Closed-walk bounds for the Kitaev model on the bond-decorated honeycomb lattice

Spins 1/2, with their three Pauli matrices Γ, sit on the infinite honeycomb lattice with an extra site on every bond. Its 2D cell has five sites (A1, A2, B1 to B3), and B2(−1,0) is B2 shifted by (−1,0) cells. Each cell's six bonds are equivalent, with K = 1: A1–B1, A1–B2(−1,0), A1–B3(0,−1), A2–B1, A2–B2, A2–B3.
A site uses a different Γ for each of its bonds in H = Σ K ΓᵢΓⱼ. Bound the ground-state energy per site, e, without assuming a flux sector.

Bounds are rounded outwards (lower ones down, upper ones up). Gaps come from the printed bounds.

Kitaev's mapping turns H into free Majorana fermions with conserved bond signs uᵢⱼ = −uⱼᵢ = ±1. For the best signs, e = −⟨|ε|⟩/2, averaged over the eigenvalues ε of Mᵢⱼ = iKuᵢⱼ. Row sums show |ε| ≤ 3. The moments μₙ = ⟨εⁿ⟩ count closed walks, and odd loops cancel against their reverses. Let w₁ be the mean product of iu around these loops, from −1 (π flux) to 1:
w₁: A1–B1–A2–B2–A1(1,0)–B3(1,−1)–A2(1,−1)–B1(1,−1)–A1(1,−1)–B2(0,−1)–A2(0,−1)–B3(0,−1), one dodecagon a cell
With ΣK² = 3 at A1 and 2 at B1,
  μ₂ = 12/5
  μ₄ = 48/5
  μ₆ = 216/5
  μ₈ = 1032/5
  μ₁₀ = 5112/5
  μ₁₂ = 25944/5 + (24/5)w₁
  μ₁₄ = 133992/5 + (504/5)w₁
  μ₁₆ = 701256/5 + (6432/5)w₁

Per cell, M maps the amplitudes of three B sites onto only two A sites, so 1/5 of the modes are zero in every sector. Leaving those out makes μ₀ = 4/5. Cauchy–Schwarz gives e ≥ −√(μ₀μ₂)/2 ≥ −0.6929. An even polynomial that touches t = |ε| from above at 1 and 2 uses more:
  44 + 75t² − 12t⁴ + t⁶ − 108t = (t − 1)²(t − 2)²(11 + 6t + t²) ≥ 0.
Averaging gives 108⟨|ε|⟩ ≤ 716/5 for any flux. So e ≥ −179/270 > −0.6630.

For a trial sector, take u = 1 along each bond as listed, but −1 on A2–B1, repeated by (1,0) and (1,−2). Then w₁ = −1, and this sector has μ₄ = 48/5 and μ₆ = 216/5. Hölder's inequality gives e ≤ −√(μ₂³/μ₄)/2 ≤ −0.6000, and polynomials under |ε| of degree 8, 12, 16, 20 and 60 give −0.6406, −0.6525, −0.6556, −0.6560 and −0.6562. An uncertified band sum is −0.6562.

Any even polynomial above |ε| on [0, 3] bounds e from below once every loop is given its worst flux. A linear program picks one of each degree, and Sturm's theorem checks it. The last two columns describe the uncertified optimum, and unlike the others use that two loops' signs can fix a third's.
degree | loop types | e ≥ | relative gap to −0.6562 | touches at t | w₁
2 | 0 | −0.6929 | 5.6% | 1.7 | –
4 | 0 | −0.6762 | 3.0% | 1.6, 3.0 | –
6 | 0 | −0.6603 | 0.62% | 1.1, 2.2 | –
8 | 0 | −0.6589 | 0.41% | 1.1, 2.1, 3.0 | –
10 | 0 | −0.6567 | 0.076% | 0.9, 1.7, 2.3 | –
12 | 1 | −0.6565 | 0.046% | 0.9, 1.7, 2.3, 3.0 | −1
14 | 1 | −0.6563 | 0.015% | 0.8, 1.5, 1.9, 2.3 | −1
16 | 1 | −0.6563 | 0.015% | 0.8, 1.5, 1.9, 2.3, 3.0 | −1
18 | 1 | −0.6563 | 0.015% | 0.8, 1.3, 1.7, 2.0, 2.3 | −1
20 | 2 | −0.6563 | 0.015% | 0.8, 1.3, 1.7, 2.0, 2.3, 3.0 | −1

The best lower bound is the table's entry for degree 14, from a separate polynomial that isn't printed. So −0.6563 ≤ e ≤ −0.6562. At degree 20, and using that two loops' signs can fix a third's, w₁ ≥ −0.64 would force e ≥ −0.6561, so over 82% of those dodecagons have π flux.